The lowest band of a two-dimensional electron in a stepped magnetic field

H = −∂²/∂x² + (−i∂/∂y − A(x))² + V(x) acts in the continuum plane. The field B = A′ is 1 for x < 0, 2 for 0 < x < 1, 0 for 1 < x < 2 and 1 for x > 2, and A(0) = 0. V is −0.5 for 1 < x < 2, and otherwise 0. Enclose E, the bottom of the spectrum.

Bounds are rounded outwards (lower ones down, upper ones up), and the least values of G and the parabolas' minima are rounded down. Gaps come from the printed numbers.

Here A = x, 2x, 2 and x in turn. For ψ = e^(iky)f(x), the potential for f is (A − k)² + V, with lowest level E(k). The commutator of the two velocities gives H ≥ B + V ≥ −0.5. Keeping some kinetic energy, H ≥ −0.5775∂²/∂x² + 0.65B + V, a potential with steps 0.65, 1.3, −0.5 and 0.65 whose spectrum starts above 0.398.

From above, take f = 4x − x² on 0 < x < 4, and 0 elsewhere.
x | ∫f² | ∫f′² | ∫Af² | ∫A²f²
0 to 1 | 53/15 | 28/3 | 77/15 | 844/105
1 to 2 | 203/15 | 4/3 | 406/15 | 812/15
2 to 4 | 256/15 | 32/3 | 224/5 | 4224/35
The best k is ⟨A⟩ ≈ 2.25586, with energy 0.6250 + 5.3571 − 5.0889 − 0.1982 (the last from V), so E ≤ 0.695.

At k = 2.1, for any continuous F, expanding ∫(f′ + Ff)² ≥ 0 bounds E(k) by the least of G = F′ − F² + (A − 2.1)² + V.
x | F | G | least
below 0 | −2.2 + 0.9x | 0.47 − 0.24x + 0.19x² | 0.470
0 to 0.25 | −2.2 + 1.36x | 0.93 − 2.416x + 2.1504x² | 0.460
0.25 to 0.5 | −2.22 + 1.44x | 0.9216 − 2.0064x + 1.9264x² | 0.400
0.5 to 0.75 | −2.22 + 1.44x | 0.9216 − 2.0064x + 1.9264x² | 0.399
0.75 to 1 | −2.16 + 1.36x | 1.1044 − 2.5248x + 2.1504x² | 0.420
1 to 1.25 | −2.32 + 1.52x | −4.3524 + 7.0528x − 2.3104x² | 0.390
1.25 to 1.5 | −1.77 + 1.08x | −2.5429 + 3.8232x − 1.1664x² | 0.413
1.5 to 1.75 | −1.53 + 0.92x | −1.9109 + 2.8152x − 0.8464x² | 0.407
1.75 to 2 | −1.67 + x | −2.2789 + 3.34x − x² | 0.401
2 to 2.25 | −0.87 + 0.6x | 4.2531 − 3.156x + 0.64x² | 0.392
2.25 to 2.5 | −0.96 + 0.64x | 4.1284 − 2.9712x + 0.5904x² | 0.390
2.5 to 2.75 | −0.96 + 0.64x | 4.1284 − 2.9712x + 0.5904x² | 0.390
2.75 to 3 | −0.96 + 0.64x | 4.1284 − 2.9712x + 0.5904x² | 0.422
above 3 | −1.74 + 0.9x | 2.2824 − 1.068x + 0.19x² | 0.788
So E(2.1) ≥ 0.390, against an uncertified estimate of 0.498. That is weaker than the commutator bound.

Outside −2.5 ≤ k ≤ 4.5, |A − k| ≥ 2.5 for 0 ≤ x ≤ 2. Any zero of A − k then has 2.5 magnetic lengths of uniform field on each side. Cut out with Neumann ends, that oscillator starts above 0.98|B|, and the potential is higher everywhere else, so E(k) ≥ 0.98. In between, E(k) − k² is a minimum of functions linear in k, so it's concave and lies above its chords. Fine step potentials bound E(k) at each node:
k | E(k) ≥ | parabola below E back to the last node (rounded) | its minimum
−2.5 | 1.000 | – | –
−1.7 | 1.006 | k² + 4.20750k + 5.26875 | 0.842 at −2.10
−0.8 | 1.090 | k² + 2.5933k + 2.5247 | 0.843 at −1.30
0.1 | 1.345 | k² + 0.9833k + 1.2367 | 0.994 at −0.49
1 | 1.120 | k² − 1.3500k + 1.4700 | 1.014 at 0.68
1.8 | 0.551 | k² − 3.51125k + 3.63125 | 0.549 at 1.76
2 | 0.503 | k² − 4.0400k + 4.5830 | 0.503 at 2
2.12 | 0.497 | k² − 4.1700k + 4.8430 | 0.495 at 2.09
2.3 | 0.520 | k² − 4.2922k + 5.1021 | 0.496 at 2.15
2.8 | 0.721 | k² − 4.6980k + 6.0354 | 0.517 at 2.35
3.6 | 0.974 | k² − 6.0838k + 9.9155 | 0.662 at 3.04
4.5 | 0.999 | k² − 8.0722k + 17.0740 | 0.783 at 4.04
The weakest stretch, 2 to 2.12, gives E ≥ 0.495.

Finite elements at k = 2.099 give E ≤ 0.497704. Adding nodes where the bound is weakest, with each E(k) bounded to five places:
nodes | weakest k | lower | gap/max abs(B) | seconds
2 | 1.00 | −12 | 6.2 | 0.9
4 | −0.77 | −2.1 | 1.3 | 1
7 | 0.09 | 0.29 | 0.10 | 2
11 | 2.12 | 0.4885 | 0.0046 | 4
15 | 2.10 | 0.497631 | 3.7e-5 | 5
With 15 nodes, the parabolas stay above the unrounded upper bound outside [2.08, 2.12], so any minimizing k lies there.

At k = 2.099, ⟨x⟩ ≈ 1.77, ⟨(A − k)²⟩ ≈ 0.239 and E″ ≈ 1.2, and the regions hold 0.0035, 0.1332, 0.5018 and 0.3615 of the state (uncertified). The band dips at least 0.502 below the bulk Landau level 1.